Two qubits with YY coupling, and one mode with transverse coupling

With Pauli matrices X, Y, Z and an untruncated oscillator a, in units of a's quantum,
H = 1.5(Z₁ + Z₂) + 0.5Y₁Y₂ + a†a + X₁(a + a†).
Bound the ground energy E from below, by sums of squares and by constraints on the ground state's moments.

Bounds are rounded outwards (lower ones down, upper ones up). Gaps and percentages come from the printed numbers, unless stated otherwise.

H is real and commutes with Z₁Z₂(−1)^(a†a). A Ritz state with up to 10 quanta gives E ≤ −3.35178382, which is S ≈ 0.310 below the uncoupled level at −3.0414. Dropping the square A†A with A = X₁ + a leaves −1 + 1.5(Z₁ + Z₂) + 0.5Y₁Y₂, so E ≥ −4.0414, a gap of 2.2 S.

Any other squares A†A may be dropped too, if what remains acts on the qubits alone. Letting A combine a, a† and qubit operators of the same symmetry gives −3.4069, closing 92% of that gap. Further terms in A, the best pair first, with the runners-up in brackets:
Z₁Z₂a and Z₁Z₂a†: −3.3618, 99% closed (in their place, the pair with Z₁a would reach about −3.3620 and that with X₁X₂a −3.4006).

Pruned and rounded, such a certificate is H = R + Σ Qᵢⱼvᵢ†vⱼ, with Q positive semidefinite and given by its lower triangle:
v = (X₁, X₂, iY₂, iY₁Z₂, Z₁X₂, iZ₁Y₂, a, a†, Z₁Z₂a, Z₁Z₂a†),
Q = [0.874; 0, 0.388; 0.086, −0.374, 0.374; 0.789, 0.125, −0.03, 0.874; −0.03, 0.376, −0.368, 0.086, 0.374; 0.125, −0.374, 0.376, 0, −0.374, 0.388; 0.339, −0.003, 0.016, 0.158, 0.007, 0.026, 0.449; 0.161, 0.003, 0.016, 0.158, −0.007, 0.026, 0, 0.051; 0.158, 0.026, 0.007, 0.339, 0.016, −0.003, −0.048, 0, 0.449; 0.158, 0.026, −0.007, 0.161, 0.016, 0.003, 0, 0.048, 0, 0.051].
Expanding reproduces H's terms with oscillators, here up to adjoints:
X₁a: 0.339 + 0.161 + 0.339 + 0.161 = 1
a†a: 0.449 + 0.051 + 0.449 + 0.051 = 1
X₂a: −0.003 + 0.003 − 0.003 + 0.003 = 0
iY₂a: −0.016 + 0.016 − 0.016 + 0.016 = 0
iY₁Z₂a: −0.158 + 0.158 − 0.158 + 0.158 = 0
Z₁X₂a: 0.007 − 0.007 + 0.007 − 0.007 = 0
iZ₁Y₂a: −0.026 + 0.026 − 0.026 + 0.026 = 0
Z₁Z₂a†a: −2·0.048 + 2·0.048 = 0
What remains is R = −3.374 − 0.004(Z₁ − Z₂) − 0.002Z₁Z₂, whose lowest eigenvalue gives E ≥ −3.38. This short version closes 96% of the first gap.

Allowing every A that is linear in the oscillator is the same as minimizing ⟨H⟩ over moments of degree 2 with all ⟨A†A⟩ ≥ 0, and gives −3.3615. An eigenstate also has ⟨[H, O]⟩ = 0, which that optimum violates. Of the most violated cases, these four gain most, with shares from unrounded bounds:
[H, iX₁Y₂a†a] = i(Y₂a − Y₂a†) + Z₁a†a + 3(X₁X₂a†a − Y₁Y₂a†a) has the mean 0.053. Imposed alone, it closes 20% of what is left.
[H, X₁X₂a²] = −2X₂a − 2X₁X₂a² + 3i(X₁Y₂a² + Y₁X₂a²) has the mean −0.077. Imposed alone, it closes 15% of what is left.
[H, X₁Z₂a] = −Z₂ − X₁Z₂a + 3iY₁Z₂a has the mean −0.046. Imposed alone, it closes 10% of what is left.
[H, X₁a] = −1 − X₁a + 3iY₁a − iZ₁Y₂a has the mean 0.044. Imposed alone, it closes 9.4% of what is left.
A ground state has ⟨O†[H, O]⟩ ≥ 0 as well, since O cannot lower its energy. One case limits the fourth moment:
O = a²: ⟨2X₁a†²a + 2a†²a²⟩ ≤ 0.

In the table O runs over the products whose commutator fits the degree, and ⟨Oᵢ†[H, Oⱼ]⟩ is a positive matrix. A row keeps the bound from a subset of its constraints if that came out higher.
constraints | moments | lower bound | gap/S | time
degree 2: squares | 27 | −3.3615 | 0.031 | 10 ms
and [H, O] | 27 | −3.3536 | 0.0059 | 20 ms
and O†[H, O] | 27 | −3.35178393 | 3.5e-7 | 80 ms
degree 4: squares alone | 65 | −3.3615 | 0.031 | 50 ms
and O†[H, O] for O = a² | 65 | −3.35207 | 9.2e-4 | 30 ms
and [H, O] | 65 | −3.351841 | 1.8e-4 | 40 ms
and O†[H, O] | 65 | −3.35178393* | 3.5e-7 | 0.1 s
*Proved, but the solver was too inaccurate to tell whether these constraints give more.
Squares of degree 4 alone gain nothing, as their quartic terms cannot cancel. The solver's residuals are bounded with the ground state's ‖aᵏψ‖ ≤ 1, which follows from taking those powers for O. Maximizing ⟨H⟩ under the last row's constraints gives E ≤ −3.3517836 with no trial state.

With ⟨H⟩ held below the Ritz bound, the sixth row encloses these moments of the equal mixture of ground states:
moment | first row's optimum (uncertified) | proved
⟨Z₁⟩ | −0.795 | [−0.8110, −0.8106]
⟨Z₂⟩ | −0.990 | [−0.9895, −0.9893]
⟨Y₁Y₂⟩ | −0.140 | [−0.1433, −0.1432]
⟨X₁a⟩ | −0.438 | [−0.3992, −0.3987]
⟨a²⟩ | 0.438 | [0.3987, 0.3992]
⟨a†a⟩ | 0.262 | [0.2179, 0.2184]